Extended Bose–Hubbard model on the zigzag chain at filling 1

Each site of the infinite zigzag chain (short bonds join i to i + 1, and long bonds i to i + 2) holds any number of bosons, n = b†b. A site has 2 short bonds and 2 long bonds.
H = −Σ_short K_ij − 0.1 Σ_long K_ij + (3/2) Σ_short n_i n_j + 0.15 Σ_long n_i n_j + Σ u_i, with K_ij = b_i†b_j + h.c. and u = n(n − 1).
Bound e, the lowest energy per site at mean density ⟨n⟩ = 1.

Bounds and percentage ranges are rounded outwards (lower ends down, upper ends up). Gaps and other percentages come from the printed numbers.

Anderson's bound writes H as a sum of overlapping cluster Hamiltonians h, each at least its lowest level. A chemical potential handles the density: replacing u by v = u − 0.4n shifts e by −0.4. Each h conserves N = Σ n, so small N can be diagonalized (levels at or near the minimum are rounded down, to certified floors). For the tail of large N, h is bounded by a sum of one-site floors, since ±K_ij ≤ n_i + n_j, and n_i n_j ≥ 0.
A short bond has h = −K₁₂ + (3/2)n₁n₂ + (5/11)(v₁ + v₂). On |1, 1⟩, |2, 0⟩ (symmetrized) it is [25/22, −2; −2, 6/11]. For N = 0…6 the lowest levels are 0, −1.1819, −1.181, −0.007, 2.321, 5.769, 10.267. For whole n the floor is (5/11)n² − (18/11)n ≥ 2n − 80/11 on each end, so h ≥ 2N − 160/11, which is at least −0.5455 from N = 7 on.
A long bond has 0.1 times the h of a short bond.
So e ≥ 0.4 − 1.1819 − 0.1182 ≥ −0.901.

For the star of bonds around a site, let h be 0.69u − 1.25n at the centre, plus the mean of 0.26u − 0.77n − K + 1.5n n_centre over its 2 short neighbours, plus the mean of 0.05u − 0.12n − 0.1K + 0.15n n_centre over its 2 long neighbours. For N = 0…7 the lowest levels are 0, −1.649, −2.327, −2.446, −2.4639, −2.462, −2.44, −2.4, and none is below −2.344 from there to N = 37. For whole n the floor is 0.69n² − 3.04n ≥ 0.44n − 4.23 on the centre, 0.13n² − 1.015n ≥ 0.44n − 4.05 on each of 2 tips and 0.025n² − 0.135n ≥ 0.44n − 3.3 on each of 2 tips, so h ≥ 0.44N − 18.93, which is at least −2.21 from N = 38 on. The stars add up to H with u replaced by u − 2.14n, so e ≥ 2.14 − 2.4639 ≥ −0.324.

Trial states bound e from above. The best Gutzwiller product of one-site states that was found has probabilities P(0), P(1), … ≈ 0.269, 0.496, 0.203, 0.030, 0.002, <0.001, … with |⟨b⟩| = 0.97. From its unrounded amplitudes, on-site energy 0.611, neighbours' interaction 1.65 and hopping −2.05 give e ≤ 0.211. Products of clusters of 2 sites, holding 1/2 of the short bonds, give 0.051. Matrix-product states of bond dimension 2, 4, 8 and 12 give −0.123, −0.170, −0.177 and −0.177.

In the table, a cluster's bonds first have equal weights within a class, each with its share of its ends. Then each u, n, K_ij and n_i n_j gets its own weight. The chemical potential is optimized for every entry. Sectors up to the listed N are certified one by one, on symmetric states, which hold the lowest level by Perron–Frobenius. A star's rim is the bonds among its tips. An asterisk means that the tail's floor is reached, so a higher N could do better. Gaps from the reweighted bounds to −0.177 are relative to T = 2.06, the size of the hopping energy in the matrix-product state.
clusters | sites | N ≤ | states in the largest sector | e ≥ (equal) | e ≥ (reweighted) | gap | seconds
bonds | 2, 2 | 24 | 13 | −0.899 | −0.899 | 35% | 0.1
triangles | 3 | 23 | 156 | −0.468 | −0.438 | 13% | 0.5
two triangles on one bond | 4 | 30 | 2736 | −0.356 | −0.307 | 6.3% | 2
stars | 5 | 37 | 27930 | −0.365 | −0.322* | 7.0% | 39
stars with their rims | 5 | 37 | 50730 | −0.310 | −0.260* | 4.0% | 54
6 consecutive sites | 6 | 26 | 85008 | −0.311* | −0.276* | 4.8% | 76

For the stars with their rims, leaving the weights of n, of u or of the bonds unoptimized gives −0.262, −0.287 or −0.297. With all weights free, also making equivalent sites agree on every P(n) up to n = 4 gives −0.259. Thus −0.259 ≤ e ≤ −0.177, and the Gutzwiller bound is too high by 18% to 23% of T.

With the hopping scaled by s, using reweighted two triangles on one bond:
s | e ≥ | Gutzwiller e ≤ | its largest |⟨b⟩|
1/4 | 1.168 (limited by the tail) | 1.301 | <0.01
1/2 | 0.729 | 1.153 | 1.09
3/4 | 0.220 | 0.716 | 0.95
5/4 | −0.842 (limited by the tail) | −0.307 | 0.97
3/2 | −1.380 | −0.833 | 0.98
2 | −2.466 | −1.900 | 0.99
As e is concave in s, the true hopping energy at s = 1 is at least (−2.466 + 0.177)/1 = −2.289 and at most (−0.177 − 0.729)/0.5 = −1.812.